Deep tunnelling of SiD₃ in 1,1-dichlorodisilane

The SiD₃ group of 1,1-dichlorodisilane (SMILES [SiH3][SiH](Cl)Cl) turns about its Si–Si bond. In cm⁻¹, on 2π-periodic functions,

H = −1.48 d²/dφ² + V, V = 411(1 − cos 3φ)/2 + 3(1 − cos 6φ)/2.

V was fitted to MP2/def2-TZVP energies along a relaxed scan, and F = 1.48 comes from the reduced moment of inertia; the rounded numbers define H.

The ground state, of energy E₀, has period 2π/3. The lowest level whose state gains a phase exp(2πi/3) over that angle lies higher by δ. Bound δ without subtracting two energies. All claims are about this model, not about experiment.

Bounds on E₀, δ and the integrals M and R are rounded outwards (lower ones down, upper ones up), but the tabulated q± and ψ± to the nearest. Ratios, percentages and bounds on δ come from the printed numbers.

Put θ = 3φ, let ψ be the ground state, and write M = ∫ψ² dθ and R = ∫ψ⁻² dθ over one period. Write the other state as fψ, with f(θ + 2π) = exp(2πi/3)f(θ). Then δ = min 13.32∫ψ²|f′|²/∫ψ²|f|². Over any period f changes by √3|f|, so by Cauchy–Schwarz 3|f|² ≤ R∫ψ²|f′|², and δ ≥ 39.96/(MR). Since 4·3 < 411, V rises all the way from θ = 0 to π, and ψ falls. Now try f = 1 + (exp(2πi/3) − 1)t, with t(θ) = R⁻¹∫₀^θ ψ⁻². It has |f|² = 1 − 3t(1 − t), and ψ²t ≤ θ/R up to π, so ∫ψ²|f|² ≥ M − 3π²/R and δ ≤ 39.96/(MR − 3π²).

A rough E₀ is enough. With c = cos θ, exp(2.7c) has local energy 111.3972 − 169.536c + 94.1028c² ≥ 35, which is Barta's lower bound. The state cos^10(θ/2) has ⟨c⟩ = 10/11 and energy 13.32·10²/76 + 411/22 + 3·21/(11·12) ≈ 17.53 + 18.68 + 0.48. So 35 ≤ E₀ ≤ 36.7.

Start at the barrier top with ψ = 1, ψ′ = 0, and follow ψ″ = qψ, q = (V − E₀)/13.32, into the well. By Sturm's comparison a larger q makes ψ larger. On 6 steps of 30°, use q₊ = (max V − 35)/13.32 or q₋ = (min V − 36.7)/13.32, with values of ψ± at each step's end:

θ | V | q₋ | q₊ | ψ₋ | ψ₊
180° to 150° | 411.0 to 384.2 | 26.09 | 28.23 | 7.29 | 8.11
150° to 120° | 384.2 to 310.5 | 20.56 | 26.22 | 82.8 | 120
120° to 90° | 310.5 to 208.5 | 12.90 | 20.68 | 612 | 1380
90° to 60° | 208.5 to 105.0 | 5.128 | 13.03 | 2540 | 10300
60° to 30° | 105.0 to 28.3 | −0.6320 | 5.255 | 5390 | 43300
30° to 0° | 28.3 to 0.0 | −2.755 | −0.5044 | held | 93200

The first entries are cosh(5.108π/6) and cosh(5.313π/6). ψ₋ is held constant from the step on which it would turn down, since the true ψ keeps rising. Integrating exactly, M ≤ 2∫ψ₊² ≤ 5.94×10⁹ and R ≤ 2∫ψ₋⁻² ≤ 0.392, which already proves δ ≥ 1.71×10⁻⁸ cm⁻¹. The table refines the steps, and its starred rows use 36.61 ≤ E₀ ≤ 36.611, from 13 plane waves and a Schur complement.

steps | M | R | δ | upper/lower | time
6 | [5.05×10⁷, 5.94×10⁹] | [0.376, 0.392] | [1.71×10⁻⁸, 2.11×10⁻⁶] | 120 | 1 ms
20 | [3.12×10⁸, 1.38×10⁹] | [0.3768, 0.3796] | [7.62×10⁻⁸, 3.40×10⁻⁷] | 4.5 | 2 ms
100 | [5.50×10⁸, 8.03×10⁸] | [0.3771, 0.3784] | [1.31×10⁻⁷, 1.93×10⁻⁷] | 1.47 | 8 ms
500 | [6.14×10⁸, 7.20×10⁸] | [0.37730, 0.37823] | [1.46×10⁻⁷, 1.73×10⁻⁷] | 1.18 | 40 ms
2500 | [6.28×10⁸, 7.04×10⁸] | [0.37732, 0.37821] | [1.50×10⁻⁷, 1.69×10⁻⁷] | 1.13 | 200 ms
2500* | [6.315×10⁸, 6.386×10⁸] | [0.378145, 0.378159] | [1.654×10⁻⁷, 1.674×10⁻⁷] | 1.012 | 200 ms
20000* | [6.3456×10⁸, 6.3548×10⁸] | [0.3781510, 0.3781531] | [1.6628×10⁻⁷, 1.6653×10⁻⁷] | 1.0015 | 1.4 s

At 2500 steps the rough E₀ accounts for 90% of ln(upper/lower). In the end E₀ is known to 0.001 cm⁻¹ and δ to 2.5×10⁻¹⁰, or 0.15% of itself; subtraction would need both levels to 12 digits (uncertified, it gives 1.6641×10⁻⁷). Half a tunnelling period of the SiD₃ group in 1,1-dichlorodisilane is about 0.00010 s. Mathieu's deep-well formula 79.92·√(2/π)·s^(3/4)·exp(−4√s), with s = 411/13.32 ≈ 30.8559 and the term 3(1 − cos 6φ)/2 ignored, gives 1.87×10⁻⁷, or 1.12 times the lower bound.

Gaps and ratios use the printed bounds unless stated. Intermediate decimals and uncertified values are each rounded from full precision. The final bounds are the row with 20000 steps, and the worked staircase is the first row.